Ternary alloy on the centred rectangular lattice: how to share the energy among clusters

The infinite centred rectangular lattice consists of the integer points (x, y) with x + y even, with metric R² = x² + 2y². Each site holds an atom X, Y or Z. An X or Y has the energy −μ, and a pair of them has V, labelled by its symmetry class and species. Z has no energy.

class | R² | example | pairs per site
1 | 3 | (0,0) to (1,1) | 2

Bound the ground-state energy per site, E₀, for (V₁_XX, V₁_YY, V₁_XY, μ_X, μ_Y) = (6, −4, −4, 2, 1), (6, 2, 4, 3, 3) and (4, 3, 3, 6, 3).

With θ and P the fractions of sites and of ordered pairs that hold those species, the energy per site is E = 2V₁_XX P₁_XX + 2V₁_YY P₁_YY + 4V₁_XY P₁_XY − μ_X θ_X − μ_Y θ_Y. If a cluster's energy ε averages to E over its symmetry images, then E₀ ≥ min ε. Equal shares divide each coefficient by the number of such terms in the cluster. Optimized shares, from a linear program, move weight between terms that are congruent under the lattice's symmetries. Consistent marginals also allow differences of congruent products that are not in H, which average to zero too. Every bound is checked exactly on all states. The clusters need not be nested, and a site's letter also stands for its value.

sites | cluster | terms in θ_X, θ_Y, P₁_XX, P₁_YY, P₁_XY | states up to symmetry
2 | a (0,0), b (1,1) | 2, 2, 1, 1, 2 | 6
4 | a (1,−1), b (0,0), c (2,0), d (1,1) | 4, 4, 4, 4, 8 | 36
5 | a (0,0), b (2,0), c (1,1), d (0,2), e (2,2) | 5, 5, 4, 4, 8 | 81
7 | a (1,−1), b (0,0), c (2,0), d (1,1), e (0,2), f (2,2), g (1,3) | 7, 7, 8, 8, 16 | 648

The 2-site cluster can be checked by hand. The table below lists its states up to symmetry, with their sums of the terms in θ_X, θ_Y, P₁_XX, P₁_YY, P₁_XY, and their energies.
For (6, −4, −4, 2, 1), equal shares for (θ_X, θ_Y, P₁_XX, P₁_YY, P₁_XY) are (−1, −1/2, 12, −8, −8), which gives ε₁ ≥ −19/2.
For (6, 2, 4, 3, 3), equal shares are (−3/2, −3/2, 12, 4, 8), which gives ε₂ ≥ −3/2.
For (4, 3, 3, 6, 3), equal shares are (−3, −3/2, 8, 6, 6), which gives ε₃ ≥ −3.

ab | sums of its terms | 2ε₁ | 2ε₂ | 2ε₃
ZZ | 0, 0, 0, 0, 0 | 0 | 0 | 0
ZX | 1, 0, 0, 0, 0 | −2 | −3 | −6
ZY | 0, 1, 0, 0, 0 | −1 | −3 | −3
XX | 2, 0, 1, 0, 0 | 20 | 18 | 4
XY | 1, 1, 0, 0, 1 | −19 | 10 | 3
YY | 0, 2, 0, 1, 0 | −18 | 2 | 6

For (6, −4, −4, 2, 1), take species Y where x ≡ 0 mod 2; otherwise species X (2-site cell). Its moments (θ_X, θ_Y, P₁_XX, P₁_YY, P₁_XY) are (1/2, 1/2, 0, 0, 1/2), so E₀ ≤ −19/2. The table gives a lowest state of each cluster under equal shares, and its lower bounds. Gaps, in brackets, are relative to the ordering energy (a uniformly random configuration’s energy minus this one’s), −7/3 + 19/2 = 43/6. Consistent marginals gain nothing over optimized shares on these clusters. An entry “same” repeats the bound to its left.

sites | lowest state | equal | optimized
2 | XY | −19/2 | same
4 | XYYX | −19/2 | same
5 | XXYXX | −49/5 (4.2%) | −19/2
7 | YXXYXXY | −67/7 (1.0%) | −19/2

So E₀ = −19/2. On 5 sites equal shares pick XXYXX, which, averaged over the cluster's symmetries, gives ⟨aˣcʸ⟩ = 1 but ⟨aʸcˣ⟩ = 0 (aˣ is 1 if a holds X, and otherwise 0), although these are congruent.

For (6, 2, 4, 3, 3), take species Y where x ≡ 0 mod 2; otherwise species Z (2-site cell). Its moments are (0, 1/2, 0, 0, 0), so E₀ ≤ −3/2. Gaps, in brackets, are relative to the ordering energy, 14/9 + 3/2 = 55/18. Consistent marginals gain nothing over optimized shares on these clusters.

sites | lowest state | equal | optimized
2 | ZX | −3/2 | same
4 | ZXXZ | −3/2 | same
5 | XXZXX | −12/5 (29%) | −3/2
7 | ZXXZXXZ | −12/7 (7.0%) | −3/2

So E₀ = −3/2. On 5 sites equal shares pick XXZXX, which gives ⟨cˣ⟩ = 0 but ⟨aˣ⟩ = 1.

For (4, 3, 3, 6, 3), take species X where x ≡ 0 mod 2; otherwise species Z (2-site cell). Its moments are (1/2, 0, 0, 0, 0), so E₀ ≤ −3. Gaps, in brackets, are relative to the ordering energy, −1/9 + 3 = 26/9. Consistent marginals gain nothing over optimized shares on these clusters.

sites | lowest state | equal | optimized
2 | ZX | −3 | same
4 | ZXXZ | −3 | same
5 | XXZXX | −24/5 (62%) | −3
7 | ZXXZXXZ | −24/7 (15%) | −3

So E₀ = −3.

The linear programs for the two largest clusters took 0.06 s on 5 sites and 0.2 s on 7 sites.